An entropy bound for a polygonal well

(a) A particle in the plane has H = −∇² + N² (ħ²/2m = 1), where N = max[|3x − 2y|, |3x + y|, |3y|, |3y − 2x|]. Enclose its lowest energy E₀.
(b) As in (a), with N = max[|2y − 3x|, |−4x − y|, |−3y|, |2x − 3y|].
(c) As in (a), with N = max[|3y − 2x|, |−6x − y|, |−3y|].

Bounds are rounded outwards (lower ones down, upper ones up). Percentage gaps come from the rounded numbers as printed.

(a) Cut the polygon N ≤ 1 into triangles from the origin, which come in opposite pairs. Half of the polygon's sides are
  3x − 2y = 1 from (1/5, −1/5) to (1/3, 0): area 1/30, |∇N|² = 13
  3x + y = 1 from (1/3, 0) to (2/9, 1/3): area 1/18, |∇N|² = 10
  3y = 1 from (2/9, 1/3) to (0, 1/3): area 1/27, |∇N|² = 9
  3y − 2x = 1 from (0, 1/3) to (−1/5, 1/5): area 1/30, |∇N|² = 13
So its area is A = 2(1/30 + 1/18 + 1/27 + 1/30) = 43/135, and |∇N|² has the mean μ = 2(13/30 + 5/9 + 1/3 + 13/30)/(43/135) = 474/43.

The logarithmic Sobolev inequality and Gibbs's principle give βE₀ ≥ 2 + ln(πβ/Z) for every β > 0, where Z = ∫exp(−βN²) = A/β. The best β makes the right side 2. The logarithmic Sobolev bound is E₀ ≥ 2√(π/A) = 2√(135π/43) = 6√645·√π/43 > 6.28.

A maximum exceeds an average, so N² ≥ (1/2)(3x + y)² + (1/2)(3y − 2x)² = 13x²/2 − 3xy + 5y². With that oscillator's matrix M, E₀ ≥ √(tr M + 2√det M) = √(23/2 + 2√(121/4)) = 3√10/2 > 4.74, which is worse.

The state exp(−aN²/2) has the energy μa + 1/a. The best width of the trial state gives E₀ ≤ 2√μ = 2√(474/43) = 2√20382/43 < 6.65.

So 6.28 ≤ E₀ ≤ 6.65, a gap of 5.6% of the upper bound. A grid gives about 6.35 (uncertified).

(b) Half of the polygon's sides are
  2y − 3x = 1 from (−1/5, 1/5) to (−3/11, 1/11): area 1/55, |∇N|² = 13
  −4x − y = 1 from (−3/11, 1/11) to (−1/6, −1/3): area 7/132, |∇N|² = 17
  −3y = 1 from (−1/6, −1/3) to (0, −1/3): area 1/36, |∇N|² = 9
  2x − 3y = 1 from (0, −1/3) to (1/5, −1/5): area 1/30, |∇N|² = 13
So its area is A = 2(1/55 + 7/132 + 1/36 + 1/30) = 131/495, and |∇N|² has the mean μ = 2(13/55 + 119/132 + 1/4 + 13/30)/(131/495) = 1803/131.

The logarithmic Sobolev bound is E₀ ≥ 2√(π/A) = 2√(495π/131) = 6√7205·√π/131 > 6.89.

A maximum exceeds an average, so N² ≥ (1/2)(−4x − y)² + (1/2)(2x − 3y)² = 10x² − 2xy + 5y². With that oscillator's matrix M, E₀ ≥ √(tr M + 2√det M) = √(15 + 2√49) = √29 > 5.38, which is worse.

The best width of the trial state gives E₀ ≤ 2√μ = 2√(1803/131) = 2√236193/131 < 7.42.

So 6.89 ≤ E₀ ≤ 7.42, a gap of 7.1% of the upper bound. A grid gives about 7.01 (uncertified).

(c) Half of the polygon's sides are
  3y − 2x = 1 from (0, 1/3) to (−1/5, 1/5): area 1/30, |∇N|² = 13
  −6x − y = 1 from (−1/5, 1/5) to (−1/9, −1/3): area 2/45, |∇N|² = 37
  −3y = 1 from (−1/9, −1/3) to (0, −1/3): area 1/54, |∇N|² = 9
So its area is A = 2(1/30 + 2/45 + 1/54) = 26/135, and |∇N|² has the mean μ = 2(13/30 + 74/45 + 1/6)/(26/135) = 303/13.

The logarithmic Sobolev bound is E₀ ≥ 2√(π/A) = 2√(135π/26) = 3√390·√π/13 > 8.07.

A maximum exceeds an average, so N² ≥ (1/3)(3y − 2x)² + (2/3)(−6x − y)² = 76x²/3 + 4xy + 11y²/3. With that oscillator's matrix M, E₀ ≥ √(tr M + 2√det M) = √(29 + 2√(800/9)) = √(29 + 40√2/3) > 6.91, which is worse.

The best width of the trial state gives E₀ ≤ 2√μ = 2√(303/13) = 2√3939/13 < 9.66.

So 8.07 ≤ E₀ ≤ 9.66, a gap of 16% of the upper bound. A grid gives about 8.63 (uncertified).